The monomer–dimer gas on a three-dimensional net with coordination 4 and 5

The infinite net has sites A to E in each cell (r₁,r₂,r₃). The bonds are A–A(0,0,1), A–B(−1,0,0), A–C, A–E(0,−1,0), B–B(0,0,1), B–C, B–D, C–C(0,0,1), C–E, D–D(0,0,1), D–E, E–E(0,0,1) and their translates, where a bare letter means cell 0. Dimers cover bonds, no two sharing a site, with activity z = 2. Bound the pressure p = lim (ln Z)/N per site.

Bounds are rounded outwards (lower ones down, upper ones up). Gaps and percentages come from the printed numbers.

By Heilmann–Lieb the matching polynomial's roots are real, with squares x ≤ 4(5 − 1) = 16. So p is the mean of g(x) = ½ ln(1 + 2x), whose derivatives alternate in sign. By Godsil, ⟨xᵏ⟩ counts closed walks of length 2k on the tree of self-avoiding paths.

From A, the paths of 1, 2, … steps number 5, 20, 78, 286, 1048, and the closed walks of 2, 4, … steps 5, 5² + 5×4 = 45, 5³ + 2×5×20 + 5×4² + 78 = 483, then 5641 and 69201.
From B or E, the paths of 1, 2, … steps number 5, 19, 72, 264, 982, and the closed walks of 2, 4, … steps 5, 5² + 4×4 + 3 = 44, 5³ + 2×5×19 + 4×4² + 3² + 72 = 460, then 5240 and 62886.
From C, the paths of 1, 2, … steps number 5, 20, 78, 284, 1042, and the closed walks of 2, 4, … steps 5, 5² + 5×4 = 45, 5³ + 2×5×20 + 5×4² + 78 = 483, then 5639 and 69133.
From D, the paths of 1, 2, … steps number 4, 14, 54, 200, 756, and the closed walks of 2, 4, … steps 4, 4² + 2×4 + 2×3 = 30, 4³ + 2×4×14 + 2×4² + 2×3² + 54 = 280, then 2936 and 33108.
With eight rings of 4 bonds per cell, the mean first departs from that on the tree of all non-reversing paths at k = 4: 4952 − 8×8/5 = 24696/5.

For k = 0, 1, …, the moments mₖ = ⟨xᵏ⟩ begin 1, 24/5, 208/5, 2166/5, 24696/5, 297214/5, 3707458/5, 9487942. The means of (16 − x)xᵏ begin 56/5, 176/5, 1162/5, 1992, 97922/5, 1047966/5.

A Gauss, Radau or Lobatto rule replaces the spectrum by a few weighted nodes with the same moments up to order K, fixing none, one or both ends of x's range as nodes. The others are the roots of a polynomial that is orthogonal under the weight which vanishes at those ends. The rule integrates a Hermite interpolant of g, whose remainder has one sign, so rules with a node at 0 give lower bounds and the others upper bounds.
K = 1: Lobatto gives (7/10) g(0) + (3/10) g(16), so p ≥ 0.524.
   Gauss gives g(24/5), so p ≤ 1.181.
K = 2: Radau gives (29/65) g(0) + (36/65) g(26/3), so p ≥ 0.805.
   Radau gives (196/225) g(22/7) + (29/225) g(16) ≈ 0.8650 + 0.2253, so p ≤ 1.091.
K = 3: Lobatto gives 0.3668 g(0) + 0.5673 g(581/88) + (109/1654) g(16) ≈ 0 + 0.7527 + 0.1152, so p ≥ 0.867.
   Gauss, from the roots of 232x² − 2919x + 4360, gives 0.6635 g(1.732) + 0.3365 g(10.85) ≈ 0.4963 + 0.5253, so p ≤ 1.022.
K = 4: Radau, from the roots of 2180x² − 35544x + 111303, gives 0.2819 g(0) + 0.4933 g(4.228) + 0.22477 g(12.077) ≈ 0 + 0.554 + 0.362, so p ≥ 0.916.
   Radau, from the roots of 8524x² − 88312x + 100679, gives 0.5814 g(1.304) + 0.38256 g(9.0562) + 0.03608 g(16) ≈ 0.3730 + 0.5643 + 0.0631, so p ≤ 1.001.
K = 5: Lobatto, from the roots of 100679x² − 1415188x + 3645941, gives 0.24715 g(0) + 0.45928 g(3.3975) + 0.27288 g(10.66) + 0.020685 g(16) ≈ 0 + 0.4716 + 0.4237 + 0.0362, so p ≥ 0.931.
   Gauss, from the roots of 156899x³ − 3154892x² + 15518553x − 11214194, gives 0.47482 g(0.86978) + 0.3658913 g(6.401844) + 0.1592868 g(12.83617) ≈ 0.239261 + 0.480221 + 0.261519, so p ≤ 0.982.

Gaps are relative to the last row's midpoint, p ≈ 0.960, and some odd K are skipped.
K | p ≥ | p ≤ | gap/p
6 | 0.945 | 0.975 | 3.1%
7 | 0.949 | 0.968 | 2.0%
8 | 0.954 | 0.966 | 1.3%
10 | 0.9574 | 0.9619 | 0.47%
12 | 0.9586 | 0.9606 | 0.21%
13 | 0.9589 | 0.9602 | 0.14%
These rules and 13 exact moments took 5 s. The Mayer series begins 24/5 − 208/5 + 2888/5 − 49392/5 ≈ −9338, with growing terms. Over a range of z, K = 8 gives:
z | p ≥ | p ≤
1/2 | 0.50533 | 0.50576
1 | 0.7141 | 0.7170
2 | 0.954 | 0.966
4 | 1.216 | 1.246
8 | 1.491 | 1.552
20 | 1.866 | 1.981

The covered share of the sites is ρ = ⟨zx/(1 + zx)⟩. Its derivatives in x alternate too, and the rules without the top node are Padé approximants. These are the first few.
ρ ≤ 24z/(5 + 24z) ≤ 0.9057
ρ ≥ 72z/(15 + 130z) ≥ 0.5236
ρ ≤ (5568z + 21800z²)/(1160 + 14595z + 21800z²) ≤ 0.8366
ρ ≥ (52320z + 399616z²)/(10900 + 177720z + 556515z²) ≥ 0.6569
ρ ≤ (3765576z + 43082416z² + 56070970z³)/(784495 + 15774460z + 77592765z² + 56070970z³) ≤ 0.7943
K = 13 gives 0.7440 ≤ ρ ≤ 0.7501. The Bethe approximation, which ignores rings, gives p ≈ 0.9573, and that lies 0.17% of p below the lower bound.